A moment bootstrap for the attractive Hubbard model on the triangular lattice at n = 7/4

Spin-½ electrons move on an infinite two-dimensional lattice. The bond vectors, in the lattice basis, are (1,0), (0,1), (1,1). Each site has six bonds.

  H = −Σ_bonds t T_ij + Σ_sites U d_i,

with T_ij = Σ_σ (c†_iσ c_jσ + h.c.), n_i = n_i↑ + n_i↓ and d_i = n_i↑ n_i↓. Here t = 1 and U = −1. There are n = 7/4 electrons per site, and e is the ground-state energy per site. Which families of operators raise the lower bound on e most?

Bounds on e are rounded outwards (lower ones down, upper ones up). Gaps and percentages come from the rounded bounds.

For any operators O_a, the matrix ⟨O_a† O_b⟩ is positive semidefinite. The expectation values (moments) of a ground state averaged over the symmetries of H obey this. So the least energy of all symmetric moments that do, and that have the given density, is a lower bound, which a sum of squares certifies. Sites are named by position, so 10 is the site at (1,0). The equation of motion
  [c↑(11), H] = −[c↑(00) + c↑(01) + c↑(10) + c↑(12) + c↑(21) + c↑(22)] − n↓(11) c↑(11)
suggests which O to try.

Positive density matrices on single bonds, kept throughout, give e ≥ −2.31381. At that optimum the amplitudes g = ⟨c†_i↑ c_j↑⟩ around a site have Σg² = 6 × 0.125² ≈ 0.094, within Pauli's limit ⟨n↑⟩(1 − ⟨n↑⟩) = 0.875 × 0.125 ≈ 0.109. Operators are taken from windows: those of radius 0 to 2, counted in bonds, around the site 00 hold 1, 7 and 19 sites. Taking as O every c_i and c†_i in the largest window gives −1.59013. That optimum has Σg² = 6 × 0.060² ≈ 0.022. The site is empty, spin up, spin down or doubly occupied with probabilities 0.117, 0.008, 0.008 and 0.867, for which Cauchy–Schwarz allows 0.008(√0.117 + √0.867)² ≈ 0.013, so no state has these moments. Adding b_iσ = (2n_i,−σ − 1)c_iσ gives −1.50482. With windows of radius 0, 1 and 2 this bound is −2.31381, −1.55690 and −1.50482.

Upper bounds come from trial states. Uncorrelated sites, filled at random so as to minimize just the on-site terms, have energy −0.875. A BCS state (on-site pair amplitudes up to 0.05) gives e ≤ −1.43737. Separate strips holding 5/6 of the bonds, in matrix-product states of bond dimension 50, give e ≤ −1.38986. A gap is the distance from a lower bound to −1.43737, relative to the energy −0.875 + 1.43737 = 0.56237 gained over the uncorrelated sites.

Each round now tries every remaining family and keeps the best. One-site operators fill the window of radius 2, and the others that of radius 1, which has 12 bonds. Here a pair i, j is a bond; l is two bonds from i; ñ_i = n_i − 1; S is the spin. Adjoints and all spin components are included. The 4-site ρ is the density matrix of the sites 00 01 10 11. A ground state also has ⟨[H, O]⟩ = 0, which is tried for number-conserving O of low degree whose equation needs no new moments. Each entry is the rise of the rounded lower bound, in percent of the distance 0.06745 from −1.50482 to the upper bound, and 0 stands for anything under 0.05.
family | new moments at first | round 1 | round 2 | round 3 | round 4 | round 5 | round 6
{n_i, n_i², S_i, c†_i c_j} | 77 | 0 | 0.3 | 0.2 | 0.1 | 0.1 | 0.1
{c_i c_i, c_i c_j} | 30 | 0 | 0 | 0 | 0 | 0 | 0
ñ_i c_j | 54 | 3.0 | 2.4 | kept | kept | kept | kept
S_i c_j | 64 | 3.5 | kept | kept | kept | kept | kept
c†_i c_j c_j | 55 | 0.2 | 1.2 | 2.7 | kept | kept | kept
S_i S_j | 16 | 0 | 0 | 0 | 0 | 0 | 0
S_i b_j | 64 | 0.4 | 0.6 | 0.2 | 0.3 | 0.2 | 0.3
c†_i c_l | 24 | 0 | 0 | 0 | 0 | 0 | 0
c_i c_l | 15 | 0 | 0 | 0 | 0 | 0 | 0
S_i c_l | 66 | 0.1 | 1.0 | 0.4 | 0.4 | 0.1 | 0.2
4-site ρ | 261 | 1.5 | 1.5 | 0.6 | 0.5 | 0.3 | kept
⟨[H, O]⟩ = 0 | 0 | no equations | no equations | no equations | 0.7 | kept | kept
Once ñ_i c_j is in, the gain from c†_i c_j c_j grows from 1.2% to 2.7%. Once S_i c_j is in, the gain from c†_i c_j c_j grows from 0.2% to 1.2%.

In the ladder each row adds to those above it. The last columns are some uncertified means at one optimum. Sums and limits use their unrounded values.
added | moments | largest matrix | seconds for this solve alone | lower bound | gap | d_i | T_ij | S_i·S_j | Σg² | its Cauchy–Schwarz limit
bonds only | 10 | 4 | <0.1 | −2.31381 | 156% | 0.815 | 0.500 | −0.090 | 0.094 | 0.080
c_i | 17 | 19 | <0.1 | −1.59013 | 27% | 0.867 | 0.241 | −0.012 | 0.022 | 0.013
b_i | 31 | 38 | <0.1 | −1.50482 | 12% | 0.793 | 0.237 | −0.013 | 0.021 | 0.099
S_i c_j | 95 | 62 | 0.1 | −1.50245 | 12% | 0.789 | 0.238 | −0.007 | 0.021 | 0.101
ñ_i c_j | 166 | 86 | 0.3 | −1.50085 | 11% | 0.787 | 0.238 | −0.008 | 0.021 | 0.103
c†_i c_j c_j | 253 | 110 | 0.6 | −1.49904 | 11% | 0.784 | 0.238 | −0.009 | 0.021 | 0.104
⟨[H, O]⟩ = 0 | 253 | 110 | 0.5 | −1.49859 | 11% | 0.783 | 0.239 | −0.009 | 0.021 | 0.105
4-site ρ | 460 | 110 | 1 | −1.49842 | 11% | 0.783 | 0.239 | −0.009 | 0.021 | 0.105
S_i b_j | 563 | 134 | 2 | −1.49823 | 11% | 0.783 | 0.239 | −0.009 | 0.021 | 0.105
all the others at once | 770 | 152 | 5 | −1.49783 | 11% | 0.782 | 0.239 | −0.009 | 0.021 | 0.105
A spin with six neighbours has Σ_j S_i·S_j ≥ −2. In the row 'c_i', a site holds a spin with probability 0.016, which allows −0.032, yet the sum is −0.070. The later rows respect this to 0.01.

From the bound −1.49823 after round 6, leaving out c_i costs 0.03769; b_i costs 0.00405; c†_i c_j c_j costs 0.00210; S_i c_j costs 0.00121; ñ_i c_j costs 0.00099; ⟨[H, O]⟩ = 0 costs 0.00030; 4-site ρ costs 0.00020; S_i b_j costs 0.00019.

The gap 0.06046 of the best bound splits among the terms of H by the difference of their uncertified means:
term | coefficient per site | mean in the bound | in the best trial state | part of the gap
d_i | −1 | 0.7820 | 0.7679 | 0.014
T_ij | −3 | 0.2386 | 0.2232 | 0.046

Result: −1.49783 ≤ e ≤ −1.43737, a gap of 11%.